He₂³⁺ at a bond length of 1.5 in a magnetic field of 15: a two-sided bound from Temple's inequality, and the terms that raise the lower bound

An electron moves around two fixed nuclei on the z axis: A, of charge 2, at z = −0.75, and B, of charge 2, at z = 0.75. Its distances are a from A, b from B and ρ from the axis. A magnetic field of strength 15 is parallel to z. In the symmetric gauge, and with spin left out, it adds 15²/8 times the squared distance from the axis. E is the lowest level with angular momentum 0 about the z axis. In atomic units, without the constant Coulomb energy between A and B,
  H = −∇²/2 + V, with V = −2/a − 2/b + 225ρ²/8.
The task is to bound E from both sides, without a basis set. Proved bounds are rounded outwards at each step, starting from unrounded values. The window and the final percentages come from the printed energies, and a number after “at most” is rounded up.

Use the prolate spheroidal coordinates λ = 2(a + b)/3 and μ = 2(a − b)/3, and let p = λ² − μ², so that λ ≥ 1, −1 ≤ μ ≤ 1 and V = 2025(1 − μ²)(λ² − 1)/128 − 16λ/(3p). The lowest state is unique and has no nodes, so it is a function of λ and μ that is even in μ. With Δ = ∇²,
  |∇λ|² = 16(λ² − 1)/(9p), |∇μ|² = 16(1 − μ²)/(9p), ∇λ·∇μ = 0, Δλ = 32λ/(9p), Δμ = −32μ/(9p).

Let E₁ be the next level among states of this form, or the start of their continuum if there is none. On these states (H − E)(H − E₁) ≥ 0, as no level lies between. For a trial state with mean ⟨H⟩ < E₁ and variance σ² = ⟨H²⟩ − ⟨H⟩², that gives
  ⟨H⟩ − σ²/(E₁ − ⟨H⟩) ≤ E ≤ ⟨H⟩ (Temple's inequality).
E₁ may be replaced by a proved lower bound that is still above ⟨H⟩, but not by a variational estimate, which is too high. So first bound E₁ from below.

Share the kinetic energy between K = −κ∇²/2 − 2/a − 2/b and L = −η²∇²/2 + 225ρ²/8, with κ + η² = 1.
Take K first. In every state of this symmetry ⟨1/a⟩ = ⟨1/b⟩, so both nuclei may be put at A. Dropping the condition on parity can then only lower each level. The result is hydrogen-like, with levels −8/(κn²), and among all states with this angular momentum about the axis there is one with n = 1 below those with n = 2. So its two lowest levels are at least K₀ = −8/κ and K₁ = −2/κ.
Now take L. This is an oscillator with frequencies 7.5η across the axis and 0 along it. Motion along the axis is free, so the spectrum is continuous from its lowest point. So its two lowest levels are at least L₀ = 7.5η and L₁ = 7.5η.
By Weyl's inequality, E₁ is at least K₁ + L₀ and at least K₀ + L₁. Scan η from 0 to 0.95 in steps of 0.05. Some of the results, including the best, are:
  η | K₁ + L₀ | K₀ + L₁
  0 | −2.00 | −8.00
  0.3 | 0.05 | −6.55
  0.6 | 1.37 | −8.00
  0.9 | −3.78 | −35.36
  0.65 | 1.41 | −8.98
The best is η = 0.65, which proves E₁ ≥ 1.41.

So use E₁ ≥ 1.41. Now take ψ = P exp(−S). For any function g,
  H(g exp(−S)) = (Wg + ∇S·∇g − Δg/2) exp(−S), with W = V + ΔS/2 − |∇S|²/2.
The variance is the mean square of Hψ/ψ − ⟨H⟩, the deviation of the local energy. Each round shows how much of it lies in a few regions, but chooses its term by scanning a fixed list of 16 terms for P and 4 for S. A constant in a denominator is tried at two values, and the better is used. Terms are ranked by the lower bound that they give, or by ⟨H⟩ if they give none. The best term, one of the next four, the one with the lowest ⟨H⟩ and a few drawn at random are shortlisted and optimized more thoroughly, and the best of them is kept. A large variational calculation, which is no part of the proof, is done first to set the regions and the constants, to measure gains and to judge when to stop.
The tables below are only computed. Those of the shortlists use unrounded values, and leave out near-ties with the best. For each state that is kept, P is optimized again after S is rounded, and ⟨H⟩ and σ² are enclosed by quadrature with rigorous error bounds.

Start with S = 4.6λ and P = 1. The local energy is
  W = −4232(λ² − 1)/(225p) + 15.8203125(1 − μ²)(λ² − 1) + 128λ/(45p),
so its mean and variance follow from those of its terms, which are shown rounded:
  term | mean | covariances with the terms so far
  (λ² − 1)/p | 0.265533 | 0.04286
  (1 − μ²)(λ² − 1) | 0.236135 | 0.03182, 0.07601
  λ/p | 1.221451 | 0.0137, −0.0710, 0.6139
Then ⟨H⟩ ≈ 2.2157 and σ² ≤ 12.4. As ⟨H⟩ is above 1.41, this gives no lower bound yet.

Round 1. Of four regions, which may overlap, those with the most variance are:
  region | probability | share of σ² | mean deviation there
  min(a, b) < 0.15 | 3% | 20% | 2.4
  λ > 1.61 | 1% | 17% | 8
  μ² < 0.04 | 27% | 17% | 1.3
With S = αλ, some shortlisted terms for P have these values of ∇S·∇g − Δg/2:
  g = (1 − μ²)²(λ² − 1)²: (64αλ(1 − μ²)²(λ² − 1)² − 128λ²(1 − μ²)²(λ² − 1) − 128μ²(1 − μ²)(λ² − 1)²)/(9p)
  g = λ³: (48λ − 48αλ² − 96λ³ + 48αλ⁴)/(9p)
  g = μ²/λ: (−16/λ + 16μ²/λ³ + 16αμ²/λ² + 48μ²/λ − 16αμ²)/(9p)
With all the parameters optimized again for each shortlisted term:
  term | its coefficient | ⟨H⟩ | σ² | lower bound
  (1 − μ²)(λ² − 1) in S | 1.7 | 1.234 | 4.55 | −24.6
  (1 − μ²)²(λ² − 1)² in P | −0.14 | 2.082 | 10.8 | none
  λ³ in P | −0.098 | 2.171 | 9.92 | none
  μ²/λ in P | 1.8 | 1.876 | 38.0 | none
  μ² in S | −1.1 | 1.688 | 43.0 | none
Keep (1 − μ²)(λ² − 1) in S. Rounded, S = 1.6λ + 1.7(1 − μ²)(λ² − 1) and P = 1.
Then ⟨H⟩ ≈ 1.2328 and σ² ≤ 4.61. Temple's correction is at most 4.61/0.177 ≤ 26.1, which proves −24.9 ≤ E ≤ 1.233.

Round 2. Of four regions, which may overlap, those with the most variance are:
  region | probability | share of σ² | mean deviation there
  min(a, b) < 0.15 | 3% | 61% | −7.0
  λ < 1.02 | 10% | 32% | 1.0
  μ² < 0.04 | 19% | 11% | 1.5
With S = αλ + β(1 − μ²)(λ² − 1), some shortlisted terms for P have these values of ∇S·∇g − Δg/2:
  g = (1 − μ²)(λ² − 1): (32(μ² − λ²) − 32α(λ − λ³ − λμ² + λ³μ²) − 64β(λ² − μ² − λ⁴ + μ⁴ + λ⁴μ² − λ²μ⁴))/(9p)
  g = μ²/λ: (16(4μ² − 1)/λ − 16μ²(λ² − 1)/λ³ + 96β(λ² − 1)(μ⁴ − μ²)/λ − 16αμ²(λ² − 1)/λ²)/(9p)
  g = λ²μ²: (16(μ² − λ²) + 32α(λ³μ² − λμ²))/(9p)
  g = μ⁶: (48(7μ⁶ − 5μ⁴) + 192β(λ² − 1)(μ⁸ − μ⁶))/(9p)
  g = μ²: (16(3μ² − 1) + 64β(λ² − 1)(μ⁴ − μ²))/(9p)
With all the parameters optimized again for each shortlisted term:
  term | its coefficient | ⟨H⟩ | σ² | lower bound
  (1 − μ²)(λ² − 1) in P | no gain (meaning under about 1% of what is left to gain)
  λμ² in S | −0.63 | 0.886 | 0.783 | −0.61
  μ²/λ in P | 1.1 | 0.871 | 0.672 | −0.38
  λ²μ² in P | 1.4 | 0.836 | 0.435 | 0.08
  μ⁶ in P | 0.32 | 1.099 | 2.37 | −6.52
  μ² in P | 1.3 | 0.841 | 0.400 | 0.14
  1/(0.5 + λ + μ) + 1/(0.5 + λ − μ) in P | 1.3 | 1.034 | 1.84 | −3.86
Keep μ² in P, although λ²μ² in P gives a lower ⟨H⟩. Rounded, S = 1.77λ + 1.5(1 − μ²)(λ² − 1) and P = 1 + 1.3μ².
Then ⟨H⟩ ≈ 0.8411 and σ² ≤ 0.406. Temple's correction is at most 0.406/0.568 ≤ 0.715, which proves 0.126 ≤ E ≤ 0.842.

Round 3. Of four regions, which may overlap, those with the most variance are:
  region | probability | share of σ² | mean deviation there
  min(a, b) < 0.15 | 6% | 7% | 0.17
  λ < 1.02 | 8% | 17% | 0.74
  λ > 1.61 | 10% | 27% | 0.8
With S = αλ + β(1 − μ²)(λ² − 1), some shortlisted terms for P have these values of ∇S·∇g − Δg/2:
  g = λ(1 − μ²)(λ² − 1): (16(3λ − 5λ³ − λμ² + 3λ³μ²) + 16α(1 − 4λ² − μ² + 3λ⁴ + 4λ²μ² − 3λ⁴μ²) + 32β(λ − 4λ³ + 3λ⁵ + 4λ³μ² − λμ⁴ − 4λ⁵μ² + λ⁵μ⁴))/(9p)
  g = λ: (16α(λ² − 1) − 16λ + 32βλ(1 − μ²)(λ² − 1))/(9p)
  g = μ⁴: (32(5μ⁴ − 3μ²) + 128β(λ² − 1)(μ⁶ − μ⁴))/(9p)
  g = λ²: (16(1 − 3λ²) + 32α(λ³ − λ) − 64β(λ² − λ⁴ − λ²μ² + λ⁴μ²))/(9p)
With all the parameters optimized again for each shortlisted term:
  term | its coefficient | ⟨H⟩ | σ² | lower bound
  λ(1 − μ²)(λ² − 1) in P | −0.17 | 0.8323 | 0.242 | 0.414
  λ in P | −0.49 | 0.8241 | 0.183 | 0.511
  μ⁴ in P | no gain
  λ² in P | −0.21 | 0.8239 | 0.173 | 0.529
Keep λ² in P. Rounded, S = 1.53λ + 1.3(1 − μ²)(λ² − 1) and P = 1 + 1.1μ² − 0.2λ².
Then ⟨H⟩ ≈ 0.8243 and σ² ≤ 0.177. Temple's correction is at most 0.177/0.585 ≤ 0.303, which proves 0.521 ≤ E ≤ 0.825.

Round 4. Of four regions, which may overlap, those with the most variance are:
  region | probability | share of σ² | mean deviation there
  min(a, b) < 0.15 | 6% | 10% | 0.03
  λ < 1.02 | 7% | 19% | 0.39
  λ > 1.61 | 8% | 25% | 0.39
With S = αλ + β(1 − μ²)(λ² − 1), some shortlisted terms for P have these values of ∇S·∇g − Δg/2:
  g = λ³: (48(λ − 2λ³) + 48α(λ⁴ − λ²) − 96β(λ³ − λ⁵ − λ³μ² + λ⁵μ²))/(9p)
  g = 1/λ: (16/λ³ + 16α/λ² + 32β/λ − 16α − 32βλ − 32βμ²/λ + 32βλμ²)/(9p)
With all the parameters optimized again for each shortlisted term:
  term | its coefficient | ⟨H⟩ | σ² | lower bound
  λ³ in P | 0.068 | 0.8200 | 0.120 | 0.617
  μ²/λ in P | −0.73 | 0.8204 | 0.116 | 0.624
  λμ² in S | no gain
  1/λ in P | −0.25 | 0.8226 | 0.152 | 0.564
Keep μ²/λ in P, although λ³ in P gives a lower ⟨H⟩. Rounded, S = 1.8λ + 1.17(1 − μ²)(λ² − 1) and P = 1 + 1.8μ² − 0.23λ² − 0.7μ²/λ.
Then ⟨H⟩ ≈ 0.8203 and σ² ≤ 0.117. Temple's correction is at most 0.117/0.589 ≤ 0.199, which proves 0.621 ≤ E ≤ 0.821.

Round 5. Of four regions, which may overlap, those with the most variance are:
  region | probability | share of σ² | mean deviation there
  min(a, b) < 0.15 | 6% | 19% | 0.08
  λ < 1.02 | 7% | 28% | 0.29
  λ > 1.61 | 8% | 27% | 0.13
With all the parameters optimized again for each shortlisted term:
  term | its coefficient | ⟨H⟩ | σ² | lower bound
  μ⁴ in P | 0.086 | 0.8197 | 0.0945 | 0.660
  (1 − μ²)²(λ² − 1)² in P | no gain
  λ³ in P | 0.047 | 0.8196 | 0.112 | 0.630
  1/λ in P | −0.14 | 0.8205 | 0.109 | 0.635
  1/(0.5 + λ + μ) + 1/(0.5 + λ − μ) in P | 0.14 | 0.8198 | 0.0876 | 0.671
Keep 1/(0.5 + λ + μ) + 1/(0.5 + λ − μ) in P, although λ³ in P gives a lower ⟨H⟩. Rounded, S = 1.8λ + 1.16(1 − μ²)(λ² − 1) and P = 1 + 2.5μ² − 0.27λ² − 1.36μ²/λ + 0.14(1/(0.5 + λ + μ) + 1/(0.5 + λ − μ)).
Then ⟨H⟩ ≈ 0.8199 and σ² ≤ 0.0887. Temple's correction is at most 0.0887/0.590 ≤ 0.151, which proves 0.668 ≤ E ≤ 0.820.

Round 6. Of four regions, which may overlap, those with the most variance are:
  region | probability | share of σ² | mean deviation there
  λ < 1.02 | 7% | 12% | 0.31
  λ > 1.61 | 8% | 44% | 0.26
  μ² < 0.04 | 8% | 8% | −0.14
With all the parameters optimized again for each shortlisted term:
  term | its coefficient | ⟨H⟩ | σ² | lower bound
  (1 − μ²)(λ² − 1) in P | 0.070 | 0.8201 | 0.0819 | 0.681
  μ⁴ in P | 0.046 | 0.8196 | 0.0847 | 0.676
  λ²μ² in P | −0.075 | 0.8201 | 0.0819 | 0.681
  1/λ in P | −0.34 | 0.8186 | 0.0546 | 0.726
Keep 1/λ in P. Rounded, S = 1.9λ + 1.2(1 − μ²)(λ² − 1) and P = 1 + 1.9μ² − 0.22λ² − 1.16μ²/λ + 0.16(1/(0.5 + λ + μ) + 1/(0.5 + λ − μ)) − 0.33/λ.
Then ⟨H⟩ ≈ 0.81898 and σ² ≤ 0.0564. Temple's correction is at most 0.0564/0.591 ≤ 0.0955, which proves 0.7234 ≤ E ≤ 0.8190.

Round 7. Of four regions, which may overlap, those with the most variance are:
  region | probability | share of σ² | mean deviation there
  min(a, b) < 0.15 | 6% | 13% | −0.03
  λ < 1.02 | 7% | 6% | 0.02
  λ > 1.61 | 8% | 34% | 0.03
With S = αλ + β(1 − μ²)(λ² − 1), some shortlisted terms for P have these values of ∇S·∇g − Δg/2:
  g = 1/(3 + λ): (−16α(λ² − 1)/(3 + λ)² + 16λ/(3 + λ)² − 32βλ(1 − μ²)(λ² − 1)/(3 + λ)² − 16(λ² − 1)/(3 + λ)³)/(9p)
With all the parameters optimized again for each shortlisted term:
  term | its coefficient | ⟨H⟩ | σ² | lower bound
  μ⁴ in S | 0.067 | 0.8175 | 0.0279 | 0.770
  μ⁴ in P | −0.088 | 0.8182 | 0.0445 | 0.743
  μ⁶ in P | −0.095 | 0.8175 | 0.0268 | 0.772
  1/(3 + λ) in P | −17 | 0.8184 | 0.0533 | 0.728
Keep μ⁶ in P. Rounded, S = 2λ + 1.26(1 − μ²)(λ² − 1) and P = 1 + 2.2μ² − 0.2λ² − 1.6μ²/λ + 0.35(1/(0.5 + λ + μ) + 1/(0.5 + λ − μ)) − 0.64/λ − 0.09μ⁶.
Then ⟨H⟩ ≈ 0.81757 and σ² ≤ 0.0272. Temple's correction is at most 0.0272/0.592 ≤ 0.0460, which proves 0.7715 ≤ E ≤ 0.8176.

Round 8. Of four regions, which may overlap, those with the most variance are:
  region | probability | share of σ² | mean deviation there
  min(a, b) < 0.15 | 6% | 20% | −0.20
  λ < 1.02 | 7% | 12% | −0.07
  λ > 1.61 | 8% | 36% | 0.01
With S = αλ + β(1 − μ²)(λ² − 1), some shortlisted terms for P have these values of ∇S·∇g − Δg/2:
  g = 1/(0.5 + λ): (−16α(λ² − 1)/(0.5 + λ)² + 16λ/(0.5 + λ)² − 32βλ(1 − μ²)(λ² − 1)/(0.5 + λ)² − 16(λ² − 1)/(0.5 + λ)³)/(9p)
  g = 1/λ²: (−48(λ² − 1)/λ⁴ − 32α(λ² − 1)/λ³ + 32/λ² − 64β(1 − μ²)(λ² − 1)/λ²)/(9p)
With all the parameters optimized again for each shortlisted term:
  term | its coefficient | ⟨H⟩ | σ² | lower bound
  μ⁴ in P | 0.13 | 0.8174 | 0.0210 | 0.782
  λ³ in P | no gain
  λ(1 − μ²)(λ² − 1) in P | no gain
  1/(0.5 + λ) in P | −0.83 | 0.8176 | 0.0264 | 0.773
  μ⁴ in S | 0.30 | 0.8173 | 0.0239 | 0.777
  λμ² in S | −0.074 | 0.8177 | 0.0247 | 0.776
  1/λ² in P | 0.14 | 0.8176 | 0.0263 | 0.773
Keep μ⁴ in P, although μ⁴ in S gives a lower ⟨H⟩. Rounded, S = 2λ + 1.26(1 − μ²)(λ² − 1) and P = 1 + 2.17μ² − 0.2λ² − 1.63μ²/λ + 0.36(1/(0.5 + λ + μ) + 1/(0.5 + λ − μ)) − 0.64/λ − 0.16μ⁶ + 0.12μ⁴.
Then ⟨H⟩ ≈ 0.81750 and σ² ≤ 0.0215. Temple's correction is at most 0.0215/0.592 ≤ 0.0364, which proves 0.7810 ≤ E ≤ 0.8175.
Only eight rounds were planned, so stop here.

The window is 0.037 wide, at most 0.55% of the binding energy below the continuum at 7.5. The large variational calculation gives E ≈ 0.8165 and E₁ ≤ 5.04 (computed). So 97% of the window lies below E, and a better bound on E₁ could cut Temple's correction by at most 86%.